Handy–Bessis bounds for a superconducting island with Josephson energy −30 cos φ − 5 cos 2φ + 2 cos 3φ

A superconducting island has H = 4n² + V in units of its charging energy e²/2C, with V = −30 cos φ − 5 cos 2φ + 2 cos 3φ. The phase φ has period 2π, and n = −i d/dφ counts Cooper pairs, with no cut-off. V has a local minimum of −33.0 at φ = 0; a local minimum of 23.0 at φ = π; local maxima of 23.5 at φ ≈ ±2.64. Bound the lowest level, E₀.

Bounds, including derived ones, are rounded outwards (lower ones down, upper ones up). Widths come from the printed numbers.

The lowest state has no node, so cₜ = ∫ψ cos tφ dφ are the moments of a positive measure. For a test function h, (H − E)h = R with
  R = −4h″ + (−30 cos φ − 5 cos 2φ + 2 cos 3φ − E)h.
At E = E₀, ∫Rψ dφ = 0. Taking h = cos tφ gives
  cₜ₊₃ − 2.5cₜ₊₂ − 15cₜ₊₁ + [4t² − E]cₜ − 15cₜ₋₁ − 2.5cₜ₋₂ + cₜ₋₃ = 0
With c₀ = 1, in terms of E, c₁ and c₂,
  c₃ = 0.5E + 15c₁ + 2.5c₂
  c₄ = 15 + 1.25E + 36c₁ + Ec₁ + 20.25c₂
  c₅ = 40 + 10.625E + 329c₁ + 2.5Ec₁ + 72.125c₂ + Ec₂
  c₆ = (5184 + 437E + 8E² + 13200c₁ + 580Ec₁ + 6545c₂ + 80Ec₂)/16
  c₇ = (14400 + 5445E + 80E² + 157360c₁ + 3204Ec₁ + 32E²c₁ + 27153c₂ + 1528Ec₂)/32

Their Toeplitz matrix must be positive. Where that fails, some h has R > 0, which the integral above forbids at E₀. At E = −25.6,
  h = 4.2 + 4 cos φ + 2 cos 2φ + cos 3φ
  h″ = −4 cos φ − 8 cos 2φ − 9 cos 3φ
  R = 43.52 − 48.1 cos φ − 8.8 cos 2φ + 30 cos 3φ − 16 cos 4φ − 0.5 cos 5φ + cos 6φ
R is positive, with minimum 1.1 at φ = 0. As h > 0 too, the local energy E + R/h exceeds E, and E₀ > −25.6 (Barta).
At E = −24.89,
  h = 1317 + 1970 cos φ + 960 cos 2φ + 280 cos 3φ + 60 cos 4φ + cos 5φ
  h″ = −1970 cos φ − 3840 cos 2φ − 2520 cos 3φ − 960 cos 4φ − 25 cos 5φ
  R = 1110.13 − 1601.7 cos φ + 740.4 cos 2φ − 544.3 cos 3φ + 688.4 cos 4φ − 515.11 cos 5φ + 115 cos 6φ + 57.5 cos 7φ + cos 8φ
R is positive, with minimum 6.4 at φ ≈ ±0.362. Also h > 0, so E₀ > −24.89.
At E = −24.3,
  h = 0.05 − 6 cos φ − cos 3φ
  h″ = 6 cos φ + 9 cos 3φ
  R = 90.215 − 153.8 cos φ + 98.75 cos 2φ − 45.2 cos 3φ + 9 cos 4φ + 2.5 cos 5φ − cos 6φ
R is positive, with minimum 0.35 at φ ≈ ±0.303. Here h changes sign at φ ≈ ±1.55. Kept only where h < 0, so that hR < 0, the test function is a trial state of energy below E, so E₀ < −24.3.
At E = −24.83,
  h = −1253 − 2010 cos φ − 940 cos 2φ − 280 cos 3φ − 60 cos 4φ − cos 5φ
  h″ = 2010 cos φ + 3760 cos 2φ + 2520 cos 3φ + 960 cos 4φ + 25 cos 5φ
  R = 1108.01 − 1533.3 cos φ + 373.8 cos 2φ + 489.1 cos 3φ − 774.8 cos 4φ + 535.17 cos 5φ − 115 cos 6φ − 57.5 cos 7φ − cos 8φ
R is positive, with minimum 24 at φ = 0. Here h changes sign at φ ≈ ±2.19, so E₀ < −24.83.
The table has the best bounds found as more moments are used, each with an exactly checked h. Diagonalization guides the search for E. The interval's width is relative to the first excitation energy, E₁ − E₀ ≈ 16.2.

moments up to | largest parity block | E₀ | width | seconds
harmonic 4 | 3 | [−31.1, 5.3] | 2.2 | 0.05
harmonic 6 | 4 | [−25.4, −24.48] | 0.057 | 0.04
harmonic 8 | 5 | [−24.879, −24.840] | 0.0024 | 0.03
harmonic 10 | 6 | [−24.8612, −24.8598] | 8.6×10⁻⁵ | 0.04
harmonic 12 | 7 | [−24.860576, −24.860545] | 1.9×10⁻⁶ | 0.06
harmonic 14 | 8 | [−24.8605604, −24.8605599] | 3.1×10⁻⁸ | 0.07

Let E* be the lowest level for V = −15 cos φ − 5 cos 2φ + 2 cos 3φ. With test functions h,
  R = −4h″ + (−15 cos φ − 5 cos 2φ + 2 cos 3φ − E)h
  cₜ₊₃ − 2.5cₜ₊₂ − 7.5cₜ₊₁ + [4t² − E]cₜ − 7.5cₜ₋₁ − 2.5cₜ₋₂ + cₜ₋₃ = 0
  c₃ = 0.5E + 7.5c₁ + 2.5c₂
  c₄ = 7.5 + 1.25E + 17.25c₁ + Ec₁ + 12.75c₂
  c₅ = 21.25 + 6.875E + 105.875c₁ + 2.5Ec₁ + 34.625c₂ + Ec₂
At E = −12,
  h = 8.1 + 10 cos φ + 4 cos 2φ + cos 3φ
  h″ = −10 cos φ − 16 cos 2φ − 9 cos 3φ
  R = 13.2 − 15 cos φ − cos 2φ + 9.2 cos 3φ − 7.5 cos 4φ + 1.5 cos 5φ + cos 6φ
R is positive, with minimum 0.87 at φ ≈ ±0.373. Also h > 0, so E* > −12.
At E = −11.7,
  h = −5.7 − 10.2 cos φ − 3 cos 2φ − cos 3φ
  h″ = 10.2 cos φ + 12 cos 2φ + 9 cos 3φ
  R = 16.31 − 27.14 cos φ + 19.2 cos 2φ − 11.1 cos 3φ + 4.8 cos 4φ − 0.5 cos 5φ − cos 6φ
R is positive, with minimum 0.28 at φ ≈ ±0.914. Here h changes sign at φ ≈ ±2.12, so E* < −11.7.
Moments up to harmonic 14 put E* in [−11.8255158, −11.8255153], and E* − E₀ in [13.0350441, 13.0350451].